A stack of two layers of electrons

Fermions with the Coulomb interaction fill parallel planes, each with density 1/(πr_s²) and a neutralizing background in that plane, with no tunnelling. In Hartree units, we bound the ground-state energy per particle, ε, for d = 10, 20 and 40.

Layer | Height z | Charge | r_s | Flavours | Principal masses
1 | 0 | −1 | 15 | 1 | 5, 10
2 | d | −1 | 15 | 2 | 1, 4

Bounds on ε are rounded outwards (lower ones down, upper ones up). Gaps and the trial's gain come from the printed numbers.

A layer with ν flavours has kinetic energy at least t = 1/(ν m r_s²), and its Fermi sea has the exchange energy −8/(3π√ν r_s), with m the masses' geometric mean and exchange reduced by the ellipse. From above, each layer is independently a sea, a polarized sea or a crystal (a polarized determinant of Gaussians on a triangular lattice). Let x be its share of the particles.

Layer | Share x | t | Exchange | Best state | Kinetic | Potential
1 | 1/2 | 0.000629 | −0.0562 | crystal | 0.003004 | −0.070644
2 | 1/2 | 0.00111 | −0.0388 | crystal | 0.006574 | −0.067531
So Σxt = 0.00087 and ε ≤ −0.0642.

From below (Onsager, Lieb–Narnhofer), smear each charge of layer i, and its background, over a ball of radius Rᵢ, and let zᵢⱼ be the layers' distances. By Newton's theorem that can only lower repulsion. The smeared energy is positive, once the self-energies 3x/(5R) are added. A sheet's potential is −2πn|z|, so unsmearing the backgrounds costs xᵢ⟨|zᵢⱼ + h − h′| − zᵢⱼ⟩/r_s,j² for each ordered pair of layers, h and h′ being heights in their balls. Within a layer that's 18xR/(35r_s²). For hollow shells 3/5 and 18/35 become 1/2 and 2/3.

d = 10 | 1 | 2
R | 13.2 | 13.2
R/r_s | 0.88 | 0.88
self-energy | 0.02273 | 0.02273
own background | 0.01509 | 0.01509
The overlap 1–2 (13.2 + 13.2 > 10) costs 0.00405. So ε ≥ 0.00087 − 0.04546 − 0.03018 − 0.00405, which certifies −0.0789.

d = 20 | 1 | 2
R | 15.5 | 15.5
R/r_s | 1.0 | 1.0
self-energy | 0.01935 | 0.01935
own background | 0.01771 | 0.01771
The overlap 1–2 (15.5 + 15.5 > 20) costs 0.00036. So ε ≥ 0.00087 − 0.03870 − 0.03542 − 0.00036, which certifies −0.0737.

d = 40 | 1 | 2
R | 16.2 | 16.2
R/r_s | 1.1 | 1.1
self-energy | 0.01852 | 0.01852
own background | 0.01851 | 0.01851
No two layers' balls overlap. So ε ≥ 0.00087 − 0.03704 − 0.03702, which certifies −0.0732.

ε ≥ | d = 10 | d = 20 | d = 40
equal shells | −0.0824 (R = 10.5) | −0.0765 (R = 12.4) | −0.0762 (R = 13)
unequal shells | −0.0824 | −0.0765 | −0.0762
unequal balls | −0.0789 | −0.0737 | −0.0732
best gap/0.0651, the trial's gain over Σxt | 23% | 15% | 14%